Order of two Bloch levels at k = (1/2, 0, 1/2) in a body-centred tetragonal lattice with space group I4₁/amd

A particle in the infinite continuum has H = −∇² + V, with

V = 1.5 C₁ − 0.8 C₂
C₁ = cos x cos z − sin y sin z
C₂ = cos 2x − cos 2y

The coordinates are the phases bᵢ·r of the conventional cell's reciprocal basis, so ∇² = ∂x² + ∂y² + 0.75∂z², with energies in units of ħ²b₁²/2m. Reciprocal vectors G = (h, j, l) have integer entries with h + j + l even, and |G|² = h² + j² + 0.75l².

At Bloch vector k = (1/2, 0, 1/2), sector A is even under (x, y, z) → (x, −y + π, z), and odd under (−x, −y, −z). Sector B is even under (−x, −y, −z) and (x, −y + π, z). Bound their lowest levels, E_A and E_B, and Δ = E_B − E_A.

Bounds are rounded outwards (lower ones down, upper ones up). Percentages, and bounds on Δ for this V, come from the printed numbers.

Term by term V ≥ −(1.5×2 + 0.8×2) = −4.6, and subdividing the cell proves V ≥ v = −3.73.

Sector A has symmetrized waves of kinetic energy 0.4375, 1.4375, 1.9375, …, of which 13 are needed.

function | kinetic energy t | mean square
f₁ = sin(x/2 + z/2) | 0.4375 | 1/2
f₂ = cos(x/2 − z/2) sin y | 1.4375 | 1/4
f₃ = sin(x/2 − 3z/2) | 1.9375 | 1/2
f₄ = sin(3x/2 − z/2) | 2.4375 | 1/2
f₅ = cos(x/2 + 3z/2) sin y | 2.9375 | 1/4
f₆ = cos(3x/2 + z/2) sin y | 3.4375 | 1/4
f₇ = sin(3x/2 + 3z/2) | 3.9375 | 1/2
f₈ = sin(x/2 + z/2) cos 2y | 4.4375 | 1/4
f₉ = cos(3x/2 − 3z/2) sin y | 4.9375 | 1/4
f₁₀ = sin(5x/2 + z/2) | 6.4375 | 1/2
f₁₁ = sin(3x/2 − z/2) cos 2y | 6.4375 | 1/4
f₁₂ = sin(5x/2 − 3z/2) | 7.9375 | 1/2
f₁₃ = sin(7x/2 − z/2) | 12.4375 | 1/2

C₁f₁ = −(1/4) f₁ − (1/2) f₂ − (1/4) f₃ + (1/4) f₄ + (1/2) f₅ + (1/4) f₇
C₂f₁ = −(1/2) f₄ − f₈ + (1/2) f₁₀
Vf₁ = −0.375 f₁ − 0.75 f₂ − 0.375 f₃ + 0.775 f₄ + 0.75 f₅ + 0.375 f₇ + 0.8 f₈ − 0.4 f₁₀
C₁f₄ = (1/4) f₁ + (1/4) f₃ + (1/2) f₆ − (1/2) f₉ + (1/4) f₁₀ + (1/4) f₁₂
C₂f₄ = −(1/2) f₁ − f₁₁ + (1/2) f₁₃
Vf₄ = 0.775 f₁ + 0.375 f₃ + 0.75 f₆ − 0.75 f₉ + 0.375 f₁₀ + 0.8 f₁₁ + 0.375 f₁₂ − 0.4 f₁₃

So f₁ has energy θ = 0.4375 − 0.375 = 0.0625, and squared couplings (after normalization) w₂ = 0.75²/2 = 0.28125, w₃ = 0.375² = 0.140625, w₄ = 0.775² = 0.600625, w₅ = 0.75²/2 = 0.28125, w₇ = 0.375² = 0.140625, w₈ = 0.8²/2 = 0.32 and w₁₀ = 0.4² = 0.16. Orthogonal to f₁ and f₄, H ≥ t + v ≥ 1.4375 − 3.73 = −2.2925. So E = −2.46 is a lower bound if the Schur complement of H − E on f₁ and f₄ is nonnegative. Each other function lowers that by at most the product of its couplings over t + v − E, which leaves 1/2 × [[a, b], [b, c]], with
a = 2.5225 − 0.28125/0.1675 − 0.140625/0.6675 − 0.28125/1.6675 − 0.140625/2.6675 − 0.32/3.1675 − 0.16/5.1675 ≥ 0.279
c = 4.8975 − 0.140625/0.6675 − 0.28125/2.1675 − 0.28125/3.6675 − 0.460625/5.1675 − 0.140625/6.6675 − 0.16/11.1675 ≥ 4.355
|b| = |0.775 + 0.140625/0.6675 + 0.15/5.1675| ≤ 1.015
As a > 0 and ac ≥ b², E_A ≥ −2.46. From above, f₁ + u f₄ has energy (0.0625 + 1.55 u + 2.4375 u²)/(1 + u²), and u = −0.3 gives E_A ≤ −0.16.

Sector B starts at t = 0.4375, 1.4375, 1.9375, …, of which 13 are needed.

function | t | mean square
g₁ = cos(x/2 + z/2) | 0.4375 | 1/2
g₂ = sin(x/2 − z/2) sin y | 1.4375 | 1/4
g₃ = cos(x/2 − 3z/2) | 1.9375 | 1/2
g₄ = cos(3x/2 − z/2) | 2.4375 | 1/2
g₅ = sin(x/2 + 3z/2) sin y | 2.9375 | 1/4
g₆ = sin(3x/2 + z/2) sin y | 3.4375 | 1/4
g₇ = cos(3x/2 + 3z/2) | 3.9375 | 1/2
g₈ = cos(x/2 + z/2) cos 2y | 4.4375 | 1/4
g₉ = sin(3x/2 − 3z/2) sin y | 4.9375 | 1/4
g₁₀ = cos(x/2 − 3z/2) cos 2y | 5.9375 | 1/4
g₁₁ = cos(5x/2 + z/2) | 6.4375 | 1/2
g₁₂ = sin(5x/2 − z/2) sin y | 7.4375 | 1/4
g₁₃ = sin(x/2 − z/2) sin 3y | 9.4375 | 1/4

C₁g₁ = (1/4) g₁ + (1/2) g₂ + (1/4) g₃ + (1/4) g₄ − (1/2) g₅ + (1/4) g₇
C₂g₁ = (1/2) g₄ − g₈ + (1/2) g₁₁
Vg₁ = 0.375 g₁ + 0.75 g₂ + 0.375 g₃ − 0.025 g₄ − 0.75 g₅ + 0.375 g₇ + 0.8 g₈ − 0.4 g₁₁
C₁g₂ = (1/4) g₁ − (1/4) g₂ − (1/4) g₃ − (1/4) g₅ + (1/4) g₆ − (1/4) g₈ + (1/4) g₉ + (1/4) g₁₀
C₂g₂ = (1/2) g₂ − (1/2) g₆ + (1/2) g₁₂ − (1/2) g₁₃
Vg₂ = 0.375 g₁ − 0.775 g₂ − 0.375 g₃ − 0.375 g₅ + 0.775 g₆ − 0.375 g₈ + 0.375 g₉ + 0.375 g₁₀ − 0.4 g₁₂ + 0.4 g₁₃

Here θ = 0.4375 + 0.375 = 0.8125, and w₂ = 0.75²/2 = 0.28125, w₃ = 0.375² = 0.140625, w₄ = 0.025² = 0.000625, w₅ = 0.75²/2 = 0.28125, w₇ = 0.375² = 0.140625, w₈ = 0.8²/2 = 0.32 and w₁₁ = 0.4² = 0.16. Keeping g₁ and g₂, with E = −2.04 below 1.9375 − 3.73:
a = 2.8525 − 0.140625/0.2475 − 0.000625/0.7475 − 0.28125/1.2475 − 0.140625/2.2475 − 0.32/2.7475 − 0.16/4.7475 ≥ 1.845
c = 1.35125 − 0.140625/0.2475 − 0.0703125/1.2475 − 0.3003125/1.7475 − 0.0703125/2.7475 − 0.0703125/3.2475 − 0.0703125/4.2475 − 0.08/5.7475 − 0.08/7.7475 ≥ 0.466
|b| = |0.375 + 0.140625/0.2475 − 0.140625/1.2475 + 0.15/2.7475| ≤ 0.886
As a > 0 and ac ≥ b², E_B ≥ −2.04. From above, g₁ + u g₂ has energy (0.8125 + 0.75 u + 0.33125 u²)/(1 + 0.5 u²), and u = −1.6 gives E_B ≤ 0.21.

So far −1.88 ≤ Δ ≤ 2.67, which leaves the order open. Now let P project on a sector's n functions of least kinetic energy, listed above or not. Ritz's upper bound ignores the rest. Schur's lower bound keeps the couplings to them, but lowers V to −3.73 among them. Aronszajn's lowers W = V + 3.73 ≥ 0 to WP(PWP)⁻¹PW, and also bounds the second level, which Temple's inequality needs.

sector | n | Ritz (upper) | Schur | Aronszajn | Temple | (upper − best lower)/splitting | time
A | 1 | 0.07 | −2.49 | −2.34 | no bound | 752% | 4 ms
A | 3 | −0.13 | −1.88 | −1.60 | no bound | 458% | 5 ms
A | 7 | −0.51 | −0.95 | −0.87 | −1.49 | 112% | 5 ms
A | 16 | −0.685 | −0.713 | −0.710 | −0.803 | 7.8% | 6 ms
A | 37 | −0.7027 | −0.7040 | −0.7039 | −0.7133 | 0.37% | 8 ms
A | 82 | −0.703693 | −0.703704 | −0.703704 | −0.703861 | 0.0034% | 18 ms
A | 182 | −0.70370237 | −0.70370240 | −0.70370240 | −0.70370294 | 9.4×10⁻⁶% | 57 ms
B | 1 | 0.82 | −2.40 | −2.32 | no bound | 979% | 5 ms
B | 3 | −0.01 | −1.36 | −1.31 | no bound | 405% | 5 ms
B | 7 | −0.18 | −0.65 | −0.58 | −2.18 | 125% | 4 ms
B | 16 | −0.350 | −0.401 | −0.396 | −0.624 | 14% | 4 ms
B | 37 | −0.3817 | −0.3835 | −0.3834 | −0.4010 | 0.53% | 7 ms
B | 82 | −0.383054 | −0.383076 | −0.383076 | −0.383507 | 0.0069% | 16 ms
B | 182 | −0.38307316 | −0.38307319 | −0.38307319 | −0.38307389 | 9.4×10⁻⁶% | 60 ms

Hence 0.32062918 ≤ Δ ≤ 0.32062924, and A is lower. Among all the levels at this k (uncertified), E_A is band 1 and E_B is band 2.

First-order perturbation theory gives Δ = 0.75. Second order gives 0.0625 − 0.28125/1 − 0.140625/1.5 − 0.600625/2 − 0.28125/2.5 − 0.140625/3.5 − 0.32/4 − 0.16/6 ≈ −0.8722 for A, which is provably too low, by about 53% of |Δ|. For B it gives 0.8125 − 0.28125/1 − 0.140625/1.5 − 0.000625/2 − 0.28125/2.5 − 0.140625/3.5 − 0.32/4 − 0.16/6 ≈ 0.1778, which is provably too high, by about 175% of |Δ|.

By Hellmann–Feynman, ⟨C⟩ is a level's slope in that term's amplitude. The means in the converged states are uncertified, and the last column is proved.

term | mean in f₁ | in state A | in g₁ | in state B | Δ without the term
C₁ | −1/4 | −0.80 | 1/4 | −0.85 | [−0.000001, 0.000001]
C₂ | 0 | 0.64 | 0 | 0.77 | [0.399, 0.400]